Josephson-coupled rotors on a square

Each site has an angle θᵢ of period 2π, with Lᵢ = −i∂/∂θᵢ and θᵢⱼ = θᵢ − θⱼ. Enclose the lowest eigenvalue E₀ of
  (a) H = 2L₁² + 2L₂² + 2L₃² + 2L₄² − 16 cos θ₁₂ − 16 cos θ₁₄ − 16 cos θ₂₃ − 16 cos θ₃₄
  (b) H = L₁² + L₂² + L₃² + L₄² − 40 cos θ₁₂ − 40 cos θ₁₄ − 40 cos θ₂₃ − 40 cos θ₃₄
  (c) H = L₁² + L₂² + L₃² + L₄² − 8 cos θ₁₂ − 8 cos θ₁₄ − 8 cos θ₂₃ − 8 cos θ₃₄
  (d) H = L₁² + L₂² + L₃² + L₄² − 12 cos θ₁₂ − 20 cos θ₁₄ − 20 cos θ₂₃ − 12 cos θ₃₄

Bounds are rounded outwards (lower ones down, upper ones up). Percentages come from the rounded numbers as printed.

(a) For positive ψ, the least value of Hψ/ψ is a lower bound (Barta). Take ln ψ = cos θ₁₂ + cos θ₁₄ + cos θ₂₃ + cos θ₃₄. With aᵢⱼ for its coefficients and sᵢ = Σⱼ aᵢⱼ, Lᵢ²ψ/ψ = Σⱼ aᵢⱼ cos θᵢⱼ − (Σⱼ aᵢⱼ sin θᵢⱼ)², and by Cauchy–Schwarz the square is at most sᵢΣⱼ aᵢⱼ sin²θᵢⱼ. The sites have s = 2, 2, 2, 2. For H = Σ CᵢLᵢ² − Σ Jᵢⱼ cos θᵢⱼ, a bond with cosine c then contributes at least −aᵢⱼ(Cᵢsᵢ + Cⱼsⱼ)(1 − c²) − [Jᵢⱼ − aᵢⱼ(Cᵢ + Cⱼ)]c:
  1–2, 1–4, 2–3, 3–4: −8(1 − c²) − 12c ≥ −25/2, at c = 3/4
Adding the minima, E₀ ≥ −50.

For an upper bound, take cos⁶(θ₁₂/2) cos⁶(θ₁₄/2) cos⁶(θ₂₃/2). These bonds form a tree, so their angles are independent. A power n has ⟨cos θ⟩ = n/(n + 1), and adds n²/(8n − 4) to ⟨L²⟩ at each end. A bond outside the tree has the product of these means along its path, as the sines average to 0. So ⟨H⟩ = 4·(9/11) + 4·(9/11) + 4·(9/11) − 16·(6/7) − 16·(6/7) − 16·(6/7) − 16·(6/7)·(6/7)·(6/7) ≤ −41.4004.

Hence −50 ≤ E₀ ≤ −41.4004, a gap of 38% of the trial energy's height above the classical minimum (64 − 41.4004 = 22.5996). Numerically (uncertified) E₀ ≈ −45.4432, so the lower bound has 53% of the slack.

(b) Take ln ψ = 2 cos θ₁₂ + 2 cos θ₁₄ + 2 cos θ₂₃ + 2 cos θ₃₄. The sites have s = 4, 4, 4, 4. The bonds give
  1–2, 1–4, 2–3, 3–4: −16(1 − c²) − 36c ≥ −36, at c = 1
Adding the minima, E₀ ≥ −144.

For an upper bound, take cos¹⁶(θ₁₂/2) cos¹⁶(θ₁₄/2) cos¹⁶(θ₂₃/2). So ⟨H⟩ = 2·(64/31) + 2·(64/31) + 2·(64/31) − 40·(16/17) − 40·(16/17) − 40·(16/17) − 40·(16/17)·(16/17)·(16/17) ≤ −133.9023.

Hence −144 ≤ E₀ ≤ −133.9023, a gap of 39% of the trial energy's height above the classical minimum (160 − 133.9023 = 26.0977). Numerically E₀ ≈ −138.7768, so the lower bound has 52% of the slack.

(c) Take ln ψ = cos θ₁₂ + cos θ₁₄ + cos θ₂₃ + cos θ₃₄. The sites have s = 2, 2, 2, 2. The bonds give
  1–2, 1–4, 2–3, 3–4: −4(1 − c²) − 6c ≥ −25/4, at c = 3/4
Adding the minima, E₀ ≥ −25.

For an upper bound, take cos⁶(θ₁₂/2) cos⁶(θ₁₄/2) cos⁶(θ₂₃/2). So ⟨H⟩ = 2·(9/11) + 2·(9/11) + 2·(9/11) − 8·(6/7) − 8·(6/7) − 8·(6/7) − 8·(6/7)·(6/7)·(6/7) ≤ −20.7002.

Hence −25 ≤ E₀ ≤ −20.7002, a gap of 38% of the trial energy's height above the classical minimum (32 − 20.7002 = 11.2998). Numerically E₀ ≈ −22.7216, so the lower bound has 53% of the slack.

(d) Take ln ψ = cos θ₁₂ + (3/2) cos θ₁₄ + (3/2) cos θ₂₃ + cos θ₃₄. The sites have s = 5/2, 5/2, 5/2, 5/2. The bonds give
  1–2, 3–4: −5(1 − c²) − 10c ≥ −10, at c = 1
  1–4, 2–3: −(15/2)(1 − c²) − 17c ≥ −17, at c = 1
Adding the minima, E₀ ≥ −54.

For an upper bound, take cos⁸(θ₁₂/2) cos¹⁰(θ₁₄/2) cos¹⁰(θ₂₃/2). So ⟨H⟩ = 2·(16/15) + 2·(25/19) + 2·(25/19) − 12·(8/9) − 20·(10/11) − 20·(10/11) − 12·(10/11)·(8/9)·(10/11) ≤ −48.4492.

Hence −54 ≤ E₀ ≤ −48.4492, a gap of 36% of the trial energy's height above the classical minimum (64 − 48.4492 = 15.5508). Numerically E₀ ≈ −50.7794, so the lower bound has 58% of the slack.